Choosing moments to bound the energy of a seven-site cluster with 14 bonds in the Hubbard model

The seven sites have one orbital each, and the 14 bonds are 1–2–…–7, 1–3, 1–4, 1–5, 2–4, 2–5, 3–5, 4–6 and 5–7. The Hamiltonian is H = −Σ tᵢⱼhᵢⱼ + U Σ nᵢ↑nᵢ↓, where hᵢⱼ = Σσ (c†ᵢσ cⱼσ + h.c.) hops along a bond. The hopping tᵢⱼ is 1.5 on 5–6, and 1 on the other bonds, with U = 3.

E₀ is the lowest energy of this finite lattice model with six electrons. Which of 12 families of constraints raise a lower bound on it most cheaply?

Bounds are rounded outwards (lower ones down, upper ones up), and in the table of candidates, shares between 1.5% and 2% are rounded down. Unless stated otherwise, gaps and percentages come from the printed numbers.

The one-electron levels are −4.455, −1.481, 0.473, 1 (twice), 1.392 and 2.072, so six free electrons close a shell below a gap of 0.527, at a total of −10.93. With the interaction, the best determinant found, which breaks spin symmetry with |n↑ − n↓| up to 0.71, gives E₀ ≤ −7.277, and a Lanczos vector of spin 0 over 1225 determinants gives E₀ ≤ −7.757. Their difference, 0.480, serves as the correlation energy.

A ground state makes the matrix ⟨A†B⟩ positive semidefinite for A, B in any list of operators, and has ⟨A†(Σnᵢ − 6)⟩ = 0, so the least ⟨H⟩ under these conditions is a lower bound. The first list has 1, cᵢσ, nᵢ, nᵢ↑nᵢ↓, cᵢ↑cᵢ↓, the spins Sᵢ and their adjoints. Averaging over spin rotations and the six permutations of the sites that preserve H leaves 86 unknown moments, and the bound is −10.579. No state has the optimal moments found. They make site 6 empty, single and double with probabilities p₀ = 0.000, p₁ = 1.000 and p₂ = 0.000, for which Cauchy–Schwarz limits √(⟨h₄₆⟩² + ⟨h₅₆⟩² + ⟨h₆₇⟩²) to √(8p₁)(√p₀ + √p₂) = 0.00, yet they have √(1.077² + 1.098² + 0.738²) = 1.71.

At site 6 the equations of motion are
  [c₆↑, H] = −c₄↑ − 1.5c₅↑ − c₇↑ + 3n₆↓c₆↑,
  [n₆↓c₆↑, H] = 3n₆↓c₆↑ − (n₆↓c₄↑ − S⁻₆c₄↓ + c†₄↓c₆↑c₆↓) − 1.5(n₆↓c₅↑ − S⁻₆c₅↓ + c†₅↓c₆↑c₆↓) − (n₆↓c₇↑ − S⁻₆c₇↓ + c†₇↓c₆↑c₆↓).
They suggest some of these 12 candidates, each taken together with adjoints, spin-rotated images and i ↔ j:
- Hubbard operators: nᵢ↓cᵢ↑ on the 7 sites
- singlet pairs: cᵢ↑cⱼ↓ − cᵢ↓cⱼ↑ on the 14 bonds
- triplet pairs: cᵢ↑cⱼ↑ on the 14 bonds
- spin-dressed electrons: Sᶻᵢcⱼ↑ + S⁻ᵢcⱼ↓ on the 14 bonds
- charge-dressed electrons: nᵢcⱼ↑ on the 14 bonds
- pair-dressed holes: c†ⱼ↓cᵢ↑cᵢ↓ on the 14 bonds
- spin twists: Sᵢ×Sⱼ on the 14 bonds
- assisted hops: Σσ (nᵢ,−σ − ½)c†ᵢσ cⱼσ on the 14 bonds
- distant spin dressings: Sᶻᵢcₖ↑ + S⁻ᵢcₖ↓ on the 7 pairs i, k two bonds apart
- distant hops: c†ᵢσ cₖσ′ on the 7 pairs i, k two bonds apart
- three-site operators: the spin-½ parts of c†cc, one factor per site, on the 23 connected triples
- two-site density matrices: ρ ⪰ 0 on the 14 bonds

Each round tries every candidate left. The table gives the share of the remaining gap that it closes, and in brackets the moments that it adds. Of those that close at least 2% and a third of the round's largest share, the best per added moment is kept. A row ends when its family is kept. We stop after six rounds. Figures for sets whose bounds aren't printed use unrounded values.

candidate | round 1 | round 2 | round 3 | round 4 | round 5 | round 6
Hubbard operators | 67% (32)
singlet pairs | 31% (77) | 15% (62) | 1.9% (62) | 1% (62) | 0% (62) | 0% (43)
triplet pairs | 0% (27) | 0% (27) | 1% (27) | 0% (27) | 0% (27) | 9% (8)
spin-dressed electrons | 0% (177) | 74% (180) | 66% (180)
charge-dressed electrons | 32% (163) | 23% (166) | 13% (166) | 32% (234) | 23% (253)
pair-dressed holes | 32% (153) | 6% (189) | 9% (189) | 24% (251) | 21% (274) | 31% (342)
spin twists | 0% (27) | 0% (27) | 1% (27) | 0% (27) | 0% (27) | 0% (27)
assisted hops | 36% (376) | 11% (350) | 5% (350) | 1% (325) | 0.4% (325) | <0.1% (251)
distant spin dressings | 0% (51) | 8% (64) | 10% (64) | 37% (114)
distant hops | 4% (58) | 0% (52) | 3% (52) | 7% (36) | 0.2% (26) | 0.3% (15)
three-site operators | 0% (903) | 19% (1080) | 17% (1080) | 58% (1160) | 51% (1193) | 74% (1025)
two-site density matrices | 28% (23) | 25% (0)

round | added | moments | largest block | seconds for the kept set | E₀ ≥ | gap/correlation energy
1 | Hubbard operators | 118 | 12 | 0.05 | −8.698 | 196%
2 | two-site density matrices | 118 | 12 | 0.1 | −8.463 | 147%
3 | spin-dressed electrons | 298 | 33 | 0.2 | −7.996 | 50%
4 | distant spin dressings | 412 | 43 | 0.3 | −7.908 | 31%
5 | charge-dressed electrons | 665 | 63 | 1.2 | −7.874 | 24%
6 | pair-dressed holes | 1007 | 84 | 1.9 | −7.838 | 17%

The spin-dressed electrons work together with the Hubbard operators: they raise the bound by under 0.001 in round 1, but by 0.697 in round 2. Once the Hubbard operators are in, the gain from assisted hops falls from 1.017 to 0.100. Leaving one family out of the final set multiplies its gap by 10 (Hubbard operators), 1.00 (two-site density matrices), 5.6 (spin-dressed electrons), 1.35 (distant spin dressings), 1.47 (charge-dressed electrons) and 1.44 (pair-dressed holes).

Here are some uncertified moments of the optima found, beside the symmetry-averaged trial state's. Spin correlations are left out where the energy needn't fix them yet.

moment | round 1 | round 2 | round 6 | trial state
⟨n₁⟩ | 0.870 | 0.822 | 0.895 | 0.920
⟨n₄⟩ | 0.893 | 0.942 | 0.863 | 0.837
⟨n₅⟩ | 0.721 | 0.740 | 0.700 | 0.689
⟨n₆⟩ | 0.874 | 0.901 | 0.874 | 0.860
⟨n₇⟩ | 0.904 | 0.950 | 0.878 | 0.855
⟨n₁↑n₁↓⟩ | 0.049 | 0.059 | 0.078 | 0.084
⟨n₄↑n₄↓⟩ | 0.047 | 0.065 | 0.078 | 0.073
⟨n₅↑n₅↓⟩ | 0.071 | 0.074 | 0.083 | 0.084
⟨n₆↑n₆↓⟩ | 0.102 | 0.114 | 0.126 | 0.125
⟨n₇↑n₇↓⟩ | 0.071 | 0.081 | 0.093 | 0.088
⟨h₁₂⟩ | 0.719 | 0.774 | 0.654 | 0.599
⟨h₁₄⟩ | 0.504 | 0.428 | 0.444 | 0.470
⟨h₁₅⟩ | 0.481 | 0.491 | 0.464 | 0.465
⟨h₄₅⟩ | 0.447 | 0.490 | 0.570 | 0.590
⟨h₄₆⟩ | 0.755 | 0.866 | 0.728 | 0.685
⟨S₁·S₂⟩ | – | – | −0.177 | −0.143
⟨S₁·S₄⟩ | – | – | −0.117 | −0.157
⟨S₁·S₅⟩ | – | – | −0.019 | −0.019
⟨S₄·S₅⟩ | – | – | −0.044 | −0.045

The mean occupations per one-electron orbital, each rounded on its own, are:

level | round 1 | round 2 | round 6 | trial state
−4.455 | 1.991 | 1.982 | 1.949 | 1.945
−1.481 | 1.925 | 1.903 | 1.870 | 1.870
0.473 | 0.869 | 1.059 | 0.919 | 0.832
1.000 | 0.510 | 0.435 | 0.568 | 0.621
1.392 | 0.187 | 0.156 | 0.081 | 0.070
2.072 | 0.008 | 0.030 | 0.046 | 0.041

With the multipliers checked in interval arithmetic, the families kept give −7.838 ≤ E₀ ≤ −7.757. For other values of U, here is the bracket with the first list and Hubbard operators, and the share of it that one more family closes.

U | −8 | −2 | 1 | 2 | 4 | 8 | 16
E₀ ≤ | −28.175 | −14.338 | −9.572 | −8.450 | −7.198 | −5.792 | −4.629
E₀ ≥ | −29.226 | −14.676 | −9.808 | −9.182 | −8.294 | −7.164 | −5.970
singlet pairs | 0% | 0% | 10% | 12% | 17% | 20% | 17%
triplet pairs | 0% | 0% | 0% | 0% | 0% | 0% | 0%
spin-dressed electrons | 22% | 56% | 87% | 67% | 77% | 78% | 74%
charge-dressed electrons | 70% | 69% | 46% | 24% | 23% | 21% | 20%
pair-dressed holes | 17% | 26% | 10% | 5% | 6% | 7% | 8%
spin twists | 0% | 0% | 0% | 0% | 0% | 0% | 0%
assisted hops | 37% | 16% | 6% | 7% | 13% | 23% | 36%
distant spin dressings | 1% | 6% | 25% | 8% | 8% | 11% | 17%
distant hops | 0% | 0% | 0% | 0% | 0% | 0% | 0%
three-site operators | 14% | 51% | 39% | 19% | 18% | 18% | 19%
two-site density matrices | 25% | 14% | 24% | 21% | 28% | 34% | 42%